Concavity in a coupling for the quantum dimer model on a graph of ten sites and 18 bonds

The bonds ⟨ij⟩ are 1–2, 1–3, 2–3, 2–4, 2–5, 3–5, 3–6, 4–5, 4–7, 5–6, 5–7, 5–8, 6–8, 6–9, 7–8, 8–9, 8–10, 9–10. The states are the coverings of all sites by disjoint bonds. Each way of re-pairing two dimers has amplitude −t, and adds v to the energy of the covering that allows it. Bound the lowest eigenvalue E(v) over the whole range given, and at its midpoint the ground-state mean O of dH/dv, which is the number of possible re-pairings.
  (a) t = 1; 2 ≤ v ≤ 8
  (b) t = 3; −4 ≤ v ≤ 2
  (c) t = 2; −4 ≤ v ≤ −2

Bounds are rounded outwards (lower ones down, upper ones up). Percentages come from the rounded numbers as printed.

(a) No off-diagonal element is positive, so by Perron–Frobenius some ground state is nonnegative and has every symmetry. The amplitudes are ψ₁ on [1–2 3–5 4–7 6–8 9–10], ψ₂ on [1–2 3–5 4–7 6–9 8–10], ψ₃ on [1–2 3–6 4–5 7–8 9–10], ψ₄ on [1–2 3–6 4–7 5–8 9–10], ψ₅ on [1–3 2–4 5–6 7–8 9–10], ψ₆ on [1–3 2–4 5–7 6–8 9–10], ψ₇ on [1–3 2–4 5–7 6–9 8–10], ψ₈ on [1–3 2–5 4–7 6–8 9–10], ψ₉ on [1–3 2–5 4–7 6–9 8–10]. On the amplitudes, H acts as
  (Hψ)₁ = 3vψ₁ − ψ₂ − ψ₄ − ψ₈
  (Hψ)₂ = −ψ₁ + 2vψ₂ − ψ₉
  (Hψ)₃ = vψ₃ − ψ₄
  (Hψ)₄ = −ψ₁ − ψ₃ + 2vψ₄
  (Hψ)₅ = vψ₅ − ψ₆
  (Hψ)₆ = −ψ₅ + 3vψ₆ − ψ₇ − ψ₈
  (Hψ)₇ = −ψ₆ + 2vψ₇ − ψ₉
  (Hψ)₈ = −ψ₁ − ψ₆ + 3vψ₈ − ψ₉
  (Hψ)₉ = −ψ₂ − ψ₇ − ψ₈ + 3vψ₉

For any positive ψ, the lowest level is a weighted average of the entry-by-entry ratios Hψ/ψ, as the overlap of ψ with that nonnegative ground state shows. So the least ratio is a lower bound (Barta). Barta's bound at the two ends:
  at v = 2, ψ = (8, 5, 56, 26, 9, 4, 3, 4, 3) gives Hψ = (13, 9, 86, 40, 14, 8, 5, 9, 6) and E ≥ 43/28 ≥ 1.53
  at v = 8, ψ = (1, 1, 55, 7, 8, 1, 1, 1, 1) gives Hψ = (15, 14, 433, 56, 63, 14, 14, 21, 21) and E ≥ 433/55 ≥ 7.87
A minimum of linear functions is concave, so in between E lies above the chord through these bounds: E ≥ −0.582 + 1.056v, with its left end kept and its slope rounded down.

The trial state (0, 0, 5, 1, 0, 0, 0, 0, 0) gives
  E ≤ [−5 − 5 + (25 + 2)v]/(25 + 1) = (−10 + 27v)/26,
so 4.698 ≤ E(5) ≤ 4.81. The midpoint's ground state is a trial state at both ends, so E(midpoint ± s) ≤ E(midpoint) ± sO. Thus (7.87 − 4.81)/3 ≤ O ≤ (4.81 − 1.53)/3, or 1.020 ≤ O ≤ 1.094. Numerically (uncertified) E(5) ≈ 4.804 and O ≈ 1.038, so the range is 7.1% of |O|.

(b) Now
  (Hψ)₁ = 3vψ₁ − 3ψ₂ − 3ψ₄ − 3ψ₈
  (Hψ)₂ = −3ψ₁ + 2vψ₂ − 3ψ₉
  (Hψ)₃ = vψ₃ − 3ψ₄
  (Hψ)₄ = −3ψ₁ − 3ψ₃ + 2vψ₄
  (Hψ)₅ = vψ₅ − 3ψ₆
  (Hψ)₆ = −3ψ₅ + 3vψ₆ − 3ψ₇ − 3ψ₈
  (Hψ)₇ = −3ψ₆ + 2vψ₇ − 3ψ₉
  (Hψ)₈ = −3ψ₁ − 3ψ₆ + 3vψ₈ − 3ψ₉
  (Hψ)₉ = −3ψ₂ − 3ψ₇ − 3ψ₈ + 3vψ₉

Barta's bound at the two ends:
  at v = −4, ψ = (30, 18, 2, 9, 6, 29, 18, 41, 34) gives Hψ = (−564, −336, −35, −168, −111, −543, −333, −771, −639) and E ≥ −771/41 ≥ −18.81
  at v = 2, ψ = (51, 51, 25, 36, 34, 50, 50, 56, 56) gives Hψ = (−123, −117, −58, −84, −82, −120, −118, −135, −135) and E ≥ −41/17 ≥ −2.42
The chord gives E ≥ −7.886 + 2.731v, with its left end kept and its slope rounded down.

The trial state (10, 8, 1, 4, 3, 10, 8, 13, 12) gives
  E ≤ [−750 − 528 − 12 − 132 − 90 − 720 − 528 − 1248 − 1044 + (300 + 128 + 1 + 32 + 9 + 300 + 128 + 507 + 432)v]/(100 + 64 + 1 + 16 + 9 + 100 + 64 + 169 + 144) = (−5052 + 1837v)/667,
so −10.617 ≤ E(−1) ≤ −10.32. The ends then give (−2.42 + 10.32)/3 ≤ O ≤ (−10.32 + 18.81)/3, or 2.633 ≤ O ≤ 2.830. Numerically E(−1) ≈ −10.332 and O ≈ 2.752, so the range is 7.2% of |O|.

(c) Now
  (Hψ)₁ = 3vψ₁ − 2ψ₂ − 2ψ₄ − 2ψ₈
  (Hψ)₂ = −2ψ₁ + 2vψ₂ − 2ψ₉
  (Hψ)₃ = vψ₃ − 2ψ₄
  (Hψ)₄ = −2ψ₁ − 2ψ₃ + 2vψ₄
  (Hψ)₅ = vψ₅ − 2ψ₆
  (Hψ)₆ = −2ψ₅ + 3vψ₆ − 2ψ₇ − 2ψ₈
  (Hψ)₇ = −2ψ₆ + 2vψ₇ − 2ψ₉
  (Hψ)₈ = −2ψ₁ − 2ψ₆ + 3vψ₈ − 2ψ₉
  (Hψ)₉ = −2ψ₂ − 2ψ₇ − 2ψ₈ + 3vψ₉

Barta's bound at the two ends:
  at v = −4, ψ = (39, 20, 2, 10, 6, 37, 20, 55, 44) gives Hψ = (−638, −326, −28, −162, −98, −606, −322, −900, −718) and E ≥ −606/37 ≥ −16.38
  at v = −2, ψ = (45, 29, 4, 15, 10, 43, 29, 60, 51) gives Hψ = (−478, −308, −38, −158, −106, −456, −304, −638, −542) and E ≥ −319/30 ≥ −10.64
The chord gives E ≥ −4.9 + 2.87v.

The trial state (11, 6, 1, 3, 2, 10, 6, 15, 12) gives
  E ≤ [−528 − 276 − 6 − 72 − 40 − 460 − 264 − 990 − 648 + (363 + 72 + 1 + 18 + 4 + 300 + 72 + 675 + 432)v]/(121 + 36 + 1 + 9 + 4 + 100 + 36 + 225 + 144) = (−3284 + 1937v)/676,
so −13.510 ≤ E(−3) ≤ −13.45. The ends then give (−10.64 + 13.45) ≤ O ≤ (−13.45 + 16.38), or 2.810 ≤ O ≤ 2.930. Numerically E(−3) ≈ −13.458 and O ≈ 2.865, so the range is 4.2% of |O|.